The saturation field of the spin-½ XXZ dimerized J₁–J₂ chain

Each cell n ∈ ℤ has spins aₙ and bₙ of length ½ (ħ = 1), and

H = H₀ − h Sᶻ_total, with H₀ = Σₙ [aˣₙbˣₙ + aʸₙbʸₙ + 3 aᶻₙbᶻₙ − 2 (bˣₙaˣₙ₊₁ + bʸₙaʸₙ₊₁) − 6 bᶻₙaᶻₙ₊₁ + 2 (aˣₙaˣₙ₊₁ + aʸₙaʸₙ₊₁ + bˣₙbˣₙ₊₁ + bʸₙbʸₙ₊₁) + 6 (aᶻₙaᶻₙ₊₁ + bᶻₙbᶻₙ₊₁)].

Bracket h_sat, the least h at which the polarized state is a ground state.

Bounds and percentage ranges are rounded outwards (lower ends down, upper ends up). Excesses come from the printed numbers.

The polarized state has ⟨H₀⟩ = 3 × 1/4 − 6 × 1/4 + 2 × 6 × 1/4 = 2.25 per cell. A magnon (one spin lowered by a step) of momentum k costs an eigenvalue of h + T, where the Hermitian matrix T has

T_aa = −4.5 + 2 cos k, T_bb = −4.5 + 2 cos k, T_ab = 0.5 − e^(−ik).

With u = cos k, det(h + T) = h² + 4uh − 9h + 4u² − 17u + 19. This is (h − 3)(h − 2) at k = 0 and (h − 8)(h − 5) at k = π. Over all k, the largest root in h occurs at k = π. Below it a magnon lowers the energy, so h_sat ≥ h₁ = 8, where det(h + T) = 4(u + 1)(u + 2.75).

For each spin let ν = ½ − Sᶻ and β = S⁺. Then, summing the quadratic form over sites, H = const + β†(h + T)β + V, with

V = Σₙ [3 ν(aₙ)ν(bₙ) − 6 ν(bₙ)ν(aₙ₊₁) + 6 [ν(aₙ)ν(aₙ₊₁) + ν(bₙ)ν(bₙ₊₁)]].

At h = 8, with |A|² = A†A, β†(h + T)β = Σₙ [(1/2) |a⁺ₙ + b⁺ₙ|² + |b⁺ₙ − a⁺ₙ₊₁|² + |a⁺ₙ + a⁺ₙ₊₁|² + |b⁺ₙ + b⁺ₙ₊₁|²]. Magnons attract through ν(bₙ)ν(aₙ₊₁), so h₁ might not suffice.

N magnons that change H₀ by E prove h_sat ≥ −E/N. On Bloch sums of the magnon pairs a₁b₁, b₁a₂, b₁a₃ and b₁a₄ with momentum 0, H₀ changes by [[−6, 2, 0, 0], [2, −15, 2, 0], [0, 2, −9, 2], [0, 0, 2, −9]], with lowest level at most −16.0194, so h_sat ≥ 8.0097, above h₁. Each row below limits the span from the first magnon to the last, in sites ordered a₁, b₁, a₂, …, which cramps the larger N.

N | greatest span | states | momentum | mean span | h_sat ≥ | above h₁?
2 | 48 | 96 | 0 | 1.8 | 8.1682 | yes
3 | 24 | 552 | π | 12.9 | 8.0855 | yes
4 | 16 | 1120 | 0 | 10.4 | 8.1117 | yes
5 | 12 | 990 | π | 10.2 | 7.6807 | no
6 | 12 | 1584 | 0 | 10.4 | 7.8011 | no

The two magnons favour b₁a₂ (72%), b₁a₃ (9.8%) and a₁b₁ (4.2%), with the rest spread over other configurations.

From above, H is the sum of the translates of

K = aˣ₂bˣ₂ + aʸ₂bʸ₂ + 3 aᶻ₂bᶻ₂ − (bˣ₁aˣ₂ + bʸ₁aʸ₂) − (bˣ₂aˣ₃ + bʸ₂aʸ₃) − 3 (bᶻ₁aᶻ₂ + bᶻ₂aᶻ₃) + 2 (aˣ₂aˣ₃ + aʸ₂aʸ₃ + bˣ₁bˣ₂ + bʸ₁bʸ₂) + 6 (aᶻ₂aᶻ₃ + bᶻ₁bᶻ₂) − h[(1/2) (aᶻ₂ + aᶻ₃ + bᶻ₁ + bᶻ₂)],

whose polarized state lies below all its states with 1, 2, 3 and 4 magnons beyond h ≈ 8.606, 8.330, 2.869 and 0.000, so h_sat ≤ 8.606. Longer runs of sites, and added terms that cancel between translates, give these upper bounds:

best cluster tried of each length | equal shares | best terms added | excess over 8.1682 | time
b₁…a₃ | 8.606 | 8.338 | 2.1% | 0.05 s
a₁…a₃ | 9.454 | 8.279 | 1.4% | 0.08 s
b₁…a₄ | 11.627 | 8.242 | 0.90% | 0.1 s
a₁…a₄ | 10.676 | 8.218 | 0.61% | 0.2 s
b₁…a₅ | 10.655 | 8.215 | 0.57% | 0.3 s
a₁…a₅ | 10.065 | 8.202 | 0.41% | 3 s

So 8.1682 ≤ h_sat ≤ 8.202, which exceeds h₁ by 2.1 to 2.6%. The lower bound comes from the row with N = 2 and greatest span 48, and the upper from the row a₁…a₅, by separate certificates that are not printed.

With coupling g on aᶻₙaᶻₙ₊₁ + bᶻₙbᶻₙ₊₁, and 2, 3 and 4 magnons kept within spans of only 32, 16 and 10 sites, which can understate or hide their binding:

g | h₁ | reached at | from 2 to 4 magnons | best upper bound on b₁…a₅
1.5 | 3.5 | k = π | 3.7273 (N = 2) | 3.7925
3 | 5 | k = π | 5.2017 (N = 2) | 5.2586
9 | 11 | k = π | 11.1474 (N = 2) | 11.1879
12 | 14 | k = π | 14.1333 (N = 2) | 14.1699
18 | 20 | k = π | 20.1155 (N = 2) | 20.1474